A sum of squares for the transverse-field Ising model on an open chain of six sites

Each site has a spin ½ with Pauli matrices X, Y, Z, and a string is a product of these. Enclose the lowest eigenvalue E₀ of
  (a) H = 4Z₁Z₂ + Z₂Z₃ + 3Z₃Z₄ + Z₄Z₅ + 4Z₅Z₆ − 5X₁ − X₂ − X₃ − X₄ − X₅ − 5X₆
  (b) H = 4Z₁Z₂ + 4Z₂Z₃ + 4Z₃Z₄ + 4Z₄Z₅ + 4Z₅Z₆ − X₁ − X₂ − X₃ − X₄ − X₅ − X₆

Bounds are rounded outwards (lower ones down, upper ones up). Unless stated otherwise, percentages come from the rounded numbers as printed.

(a) Giving each term its own lowest eigenvalue, E₀ ≥ −27. The aim is to write the energy as a constant plus squares A†A, whose means cannot be negative. H is unchanged by the site permutation (1 6)(2 5)(3 4). Average the ground state over the group that this generates, and write ≃ between operators that then have equal means. Then H ≃ 8Z₁Z₂ + 2Z₂Z₃ + 3Z₃Z₄ − 10X₁ − 2X₂ − 2X₃. In A†A, two strings with real coefficients leave a cross term only if they commute, and a relative factor i reverses that. Take
  A₁ = 3 + 2Z₄Z₅ − 2X₅
    A₁² = 17 + 12Z₄Z₅ − 12X₅ ≃ 17 + 12Z₂Z₃ − 12X₂
  A₂ = 3 + 3Z₃Z₄ − 2X₄
    A₂² = 22 + 18Z₃Z₄ − 12X₄ ≃ 22 + 18Z₃Z₄ − 12X₃
  A₃ = 4Z₅ + 6Z₆ − 5iY₆
    A₃†A₃ = 77 + 48Z₅Z₆ − 60X₆ ≃ 77 + 48Z₁Z₂ − 60X₁
Let W = A₁² + A₂² + A₃†A₃, and compare it with the energy term by term:
operator | coefficient in W | in 6H
Z₁Z₂ | 48 | 48
Z₂Z₃ | 12 | 12
Z₃Z₄ | 18 | 18
X₁ | −60 | −60
X₂ | −12 | −12
X₃ | −12 | −12
1 | 17 + 22 + 77 = 116 | 0
So 6H ≃ W − 116. As ⟨W⟩ ≥ 0, E₀ ≥ −58/3 ≥ −19.3334.

For an upper bound, take these blocks side by side (unnormalized, with Z = 1 on ↑):
  3|↑↑⟩ + 2|↑↓⟩ + 6|↓↑⟩ + |↓↓⟩ on sites 1 and 2, with ⟨X₁⟩ = ⟨Z₂⟩ = 4/5, ⟨X₂⟩ = 12/25, ⟨Z₁Z₂⟩ = −3/5
  |↑↑⟩ + |↑↓⟩ + 7|↓↑⟩ + |↓↓⟩ on sites 3 and 4, with ⟨X₃⟩ = ⟨X₄⟩ = 4/13, ⟨Z₃⟩ = ⟨Z₃Z₄⟩ = −12/13, ⟨Z₄⟩ = 12/13
  |↑↑⟩ + 2|↑↓⟩ + 6|↓↑⟩ + 3|↓↓⟩ on sites 5 and 6, with ⟨X₅⟩ = 12/25, ⟨Z₅⟩ = −4/5, ⟨X₆⟩ = 4/5, ⟨Z₅Z₆⟩ = −3/5
A term's mean is the product of its parts' means in the blocks. This gives ⟨H⟩ = 4·(−3/5) + (4/5)·(−12/13) + 3·(−12/13) + (12/13)·(−4/5) + 4·(−3/5) − 5·(4/5) − 12/25 − 4/13 − 4/13 − 12/25 − 5·(4/5) = −6052/325 ≤ −18.6215.

Hence −19.3334 ≤ E₀ ≤ −18.6215, a gap of 3.8% of the trial energy's depth below the spectrum's mean (at 0). Numerically (uncertified) E₀ ≈ −18.7914, so the lower bound has 76% of the slack. Of the unrounded lower bound's slack in the ground state, in shares rounded to add up, the squares in turn hold 48%, 39%, 13%.

(b) Term by term, E₀ ≥ −26. Average as before. Then H ≃ 8Z₁Z₂ + 8Z₂Z₃ + 4Z₃Z₄ − 2X₁ − 2X₂ − 2X₃. Take
  A₁ = 9Z₅Z₆ + 4iZ₄Y₅ − 5iY₅Z₆ + 8Z₄Z₆
    A₁†A₁ = 186 + 72Z₄X₅Z₆ − 90X₅ + 144Z₄Z₅ − 40Z₄Z₆ ≃ 186 + 72Z₁X₂Z₃ − 90X₂ + 144Z₂Z₃ − 40Z₁Z₃
  A₂ = 8 + Z₄Z₅ + 8Z₅Z₆ − iZ₄Y₅ − 2iZ₅Y₆
    A₂†A₂ = 134 + 16Z₄Z₅ + 128Z₅Z₆ + 16Z₄Z₆ − 2X₅ − 16Z₄X₅Z₆ − 32X₆ ≃ 134 + 16Z₂Z₃ + 128Z₁Z₂ + 16Z₁Z₃ − 2X₂ − 16Z₁X₂Z₃ − 32X₁
  A₃ = 8 + 4Z₂Z₃ + 4Z₃Z₄ − 2X₃ − iZ₁Y₂
    A₃†A₃ = 101 + 64Z₂Z₃ + 64Z₃Z₄ − 32X₃ + 32Z₂Z₄ − 8Z₁X₂Z₃
Let W = A₁†A₁ + 3A₂†A₂ + 3A₃†A₃:
operator | in W | in 48H
Z₁Z₂ | 3·128 = 384 | 384
Z₂Z₃ | 144 + 3·16 + 3·64 = 384 | 384
Z₃Z₄ | 3·64 = 192 | 192
X₁ | 3·(−32) = −96 | −96
X₂ | −90 + 3·(−2) = −96 | −96
X₃ | 3·(−32) = −96 | −96
Z₁X₂Z₃ | 72 + 3·(−16) + 3·(−8) = 0 | 0
Z₁Z₃ | −40 + 3·16 = 8 | 0
Z₂Z₄ | 3·32 = 96 | 0
1 | 186 + 3·134 + 3·101 = 891 | 0
So 48H ≃ W − 891 − 8Z₁Z₃ − 96Z₂Z₄. As ⟨W⟩ ≥ 0 and no string's mean exceeds 1 in size, E₀ ≥ (−891 − 8 − 96)/48 = −995/48 ≥ −20.7292.

For an upper bound, take these blocks side by side:
  7|↑↓↑⟩ + |↓↓↑⟩ on sites 1, 2 and 3, with ⟨X₁⟩ = 7/25, ⟨X₂⟩ = ⟨X₃⟩ = 0, ⟨Z₃⟩ = 1, ⟨Z₁Z₂⟩ = −24/25, ⟨Z₂Z₃⟩ = −1
  |↓↑↑⟩ + 7|↓↑↓⟩ on sites 4, 5 and 6, with ⟨X₄⟩ = ⟨X₅⟩ = 0, ⟨Z₄⟩ = ⟨Z₄Z₅⟩ = −1, ⟨X₆⟩ = 7/25, ⟨Z₅Z₆⟩ = −24/25
This gives ⟨H⟩ = 4·(−24/25) + 4·(−1) + 4·(−1) + 4·(−1) + 4·(−24/25) − 7/25 − 7/25 = −20.24.

Hence −20.7292 ≤ E₀ ≤ −20.24, a gap of 2.4% of the trial energy's depth below the spectrum's mean (at 0). Numerically E₀ ≈ −20.5034, so the upper bound has 54% of the slack. The squares hold 24%, 14%, 43%, and the leftover terms 19%.